Two strictly correlated electrons in a row of two model atoms

On a continuous line, the density ρ is a sum of normalized peaks, with weights 1 for exp(−2|x|) and 1 for exp(−2|x − 2|). Pairs at distance d repel with w = 1/(d + 1). V is the least mean repulsion of any plan, a joint distribution of the two positions with density ρ.

Bounds on the repulsion are rounded outwards (lower ones down, upper ones up). Gaps come from the printed numbers.

Let N(x) be the mean number to the left of x. For falling, convex w, Seidl's plan is optimal (Colombo, De Pascale and Di Marino): draw t uniformly from (0, 1), and put the electrons where N(x) = t and t + 1. It keeps the count in every interval as steady as whole numbers allow. Here the electrons' territories meet at x = 1.00.

To bound its energy, cut t into K equal slices. Since w is convex, a pair's mean repulsion in a slice is at least w at its mean distance (Jensen), and at most the chord of w there, drawn across all distances that the positions' ranges allow (w at the least, if they are unbounded). For K = 5, with the chords from unrounded positions:
t | ranges of the positions | mean positions | repulsion ≥ | ≤
0 to 0.2 | −∞ to −0.47, 1.00 to 1.59 | −0.97, 1.33 | 0.303 | 0.406
0.2 to 0.4 | −0.47 to −0.12, 1.59 to 1.90 | −0.274, 1.761 | 0.329 | 0.334
0.4 to 0.6 | −0.12 to 0.10, 1.90 to 2.12 | −0.01, 2.01 | 0.331 | 0.333
0.6 to 0.8 | 0.10 to 0.41, 2.12 to 2.47 | 0.239, 2.274 | 0.329 | 0.334
0.8 to 1 | 0.41 to 1.00, 2.47 to ∞ | 0.67, 2.97 | 0.303 | 0.406

Averaging over the slices, with the last upper bound standing for V in gap/V:
K | V ≥ | V ≤ | gap/V | time
1 | 0.318 | 1.000 | 213% | <0.01 s
2 | 0.318 | 0.498 | 56% | <0.01 s
5 | 0.3190 | 0.3626 | 14% | 0.01 s
20 | 0.3202 | 0.3257 | 1.7% | 0.04 s
100 | 0.32052 | 0.32116 | 0.20% | 0.1 s
500 | 0.320568 | 0.320653 | 0.027% | 0.7 s

The dual certificate is the Kantorovich potential u, whose slope at x is the leftward force from the other electron when one is at x. With u(−∞) = 0, uncertified and from unrounded positions:
x | ρ | N(x) | the other | u′ | u
−1.5 | 0.051 | 0.025 | 1.1 | 0.077 | 0.284
−1 | 0.14 | 0.069 | 1.2 | 0.095 | 0.327
−0.5 | 0.37 | 0.187 | 1.6 | 0.106 | 0.378
0 | 1.0 | 0.509 | 2.0 | 0.110 | 0.432
0.5 | 0.42 | 0.841 | 2.6 | 0.105 | 0.487
1.5 | 0.42 | 1.159 | −0.6 | −0.105 | 0.487
2 | 1.0 | 1.491 | 0.0 | −0.110 | 0.432
2.5 | 0.37 | 1.813 | 0.4 | −0.106 | 0.378
3 | 0.14 | 1.931 | 0.8 | −0.095 | 0.327
3.5 | 0.051 | 1.975 | 0.9 | −0.077 | 0.284

Moving the peaks, with their shapes fixed (K = 200):
centres | V ≥ | V ≤
0, 1 | 0.42954 | 0.42987
0, 1.5 | 0.37074 | 0.37104
0, 3 | 0.24724 | 0.24747
0, 4 | 0.19933 | 0.19953